Quantum energy of a crystal with the body-centred cubic structure at T = 1/4

An infinite crystal has lattice vectors (−1, 1, 1), (1, −1, 1) and (1, 1, −1), with A of mass 1 at (0, 0, 0). Each pair along a unit vector n has energy ½κ(n·(u − u′))² in its displacements, with κ = 3 at distance √3 and κ = 1 at distance 2. With ħ and Boltzmann's constant 1, bound W, the excess of the quantum over the classical mean energy per mode.

Bounds are rounded outwards (lower ones down, upper ones up), and the gaps between them come from the printed numbers.

W is the mean of g = T(y coth y − 1), y = 2√x, over the eigenvalues x = ω² of D, the matrix of force constants. As a sum of 2Tx/(x + ν²) over Matsubara frequencies ν, g(x) has derivatives of alternating sign. Since (a − b)² ≤ 2a² + 2b² for each spring, x is at most twice the highest ω² of one atom with the rest clamped, so x ≤ 20.

Each site has eight springs of 3 and six springs of 1, so its own block of D has eigenvalues 10, 10, 10 and it adds to tr D² 3×10² + 8×9 + 6×1 = 378.

For k = 0, 1, …, the moments mₖ = ⟨xᵏ⟩ begin 1, 10, 126, 1804, 27790, 447420, 7411924, 125238312. The means of (20 − x)xᵏ begin 10, 74, 716, 8290, 108380, 1536476.

A Gauss, Radau or Lobatto rule replaces the spectrum by a few weighted nodes with the same moments up to order K, fixing none, one or both ends of x's range as nodes. The others are the roots of a polynomial that is orthogonal under the weight which vanishes at those ends. The rule integrates a Hermite interpolant of g, whose remainder has one sign, so rules with a node at 0 give lower bounds and the others upper bounds.
K = 1: Lobatto gives (1/2) g(0) + (1/2) g(20), so W ≥ 0.993.
   Gauss gives g(10), so W ≤ 1.332.
K = 2: Radau gives (13/63) g(0) + (50/63) g(63/5), so W ≥ 1.210.
   Radau gives (50/63) g(37/5) + (13/63) g(20) ≈ 0.881 + 0.410, so W ≤ 1.291.
K = 3: Lobatto gives (421/3580) g(0) + 0.7408 g(358/37) + (541/3820) g(20) ≈ 0 + 0.967 + 0.281, so W ≥ 1.248.
   Gauss, from the roots of 13x² − 272x + 1082, gives 0.5451 g(5.342) + 0.4549 g(15.58) ≈ 0.494 + 0.784, so W ≤ 1.278.
K = 4: Radau, from the roots of 541x² − 12649x + 61781, gives 0.055956 g(0) + 0.58133 g(6.9504) + 0.36271 g(16.430) ≈ 0 + 0.6210 + 0.6444, so W ≥ 1.2654.
   Radau, from the roots of 421x² − 7479x + 25201, gives 0.43272 g(4.5192) + 0.48875 g(13.246) + 0.07853 g(20) ≈ 0.3520 + 0.7672 + 0.1560, so W ≤ 1.2752.
K = 5: Lobatto, from the roots of 25201x² − 521120x + 2218995, gives 0.03765 g(0) + 0.5079 g(5.998) + 0.4014 g(14.68) + 0.05305 g(20) ≈ 0 + 0.4950 + 0.6686 + 0.1054, so W ≥ 1.2690.
   Gauss, from the roots of 3457x³ − 104754x² + 895401x − 1991434, gives 0.2779 g(3.474) + 0.4478 g(9.655) + 0.27434 g(17.173) ≈ 0.1898 + 0.5838 + 0.4999, so W ≤ 1.2735.
K = 6: Radau, from the roots of 995717x³ − 33664647x² + 339557478x − 972419447, gives 0.02295 g(0) + 0.38778 g(4.8967) + 0.36221 g(11.367) + 0.22706 g(17.546) ≈ 0 + 0.3322 + 0.5200 + 0.4188, so W ≥ 1.2710.
   Radau, from the roots of 835493x³ − 22599333x² + 168121062x − 318607313, gives 0.202511 g(2.9128) + 0.443955 g(8.2314) + 0.321098 g(15.905) + 0.0324359 g(20) ≈ 0.1226 + 0.5259 + 0.5600 + 0.0644, so W ≤ 1.2729.

Gaps are relative to the last row's midpoint, W ≈ 1.27, and some odd K are skipped.
K | W ≥ | W ≤ | gap/W
6 | 1.2710 | 1.2729 | 0.15%
7 | 1.27166 | 1.27254 | 0.069%
8 | 1.27198 | 1.27240 | 0.033%
10 | 1.272189 | 1.272286 | 0.0076%
12 | 1.272235 | 1.272258 | 0.0018%
These rules and 12 exact moments took 0.2 s. The Wigner–Kirkwood series begins 10/3 − 56/5 + 57728/945 − 50816/135 ≈ −323.2, with growing terms. Over a range of T, K = 8 gives:
T | W ≥ | W ≤
1 | 0.701608 | 0.701609
1/2 | 1.038778 | 1.038787
1/4 | 1.27198 | 1.27240
1/8 | 1.3952 | 1.3969
1/16 | 1.4569 | 1.4594

The derivatives of √x alternate too, so the K = 12 rules put the zero-point energy per mode at 1.52069 ≤ ⟨ω⟩/2 ≤ 1.52150.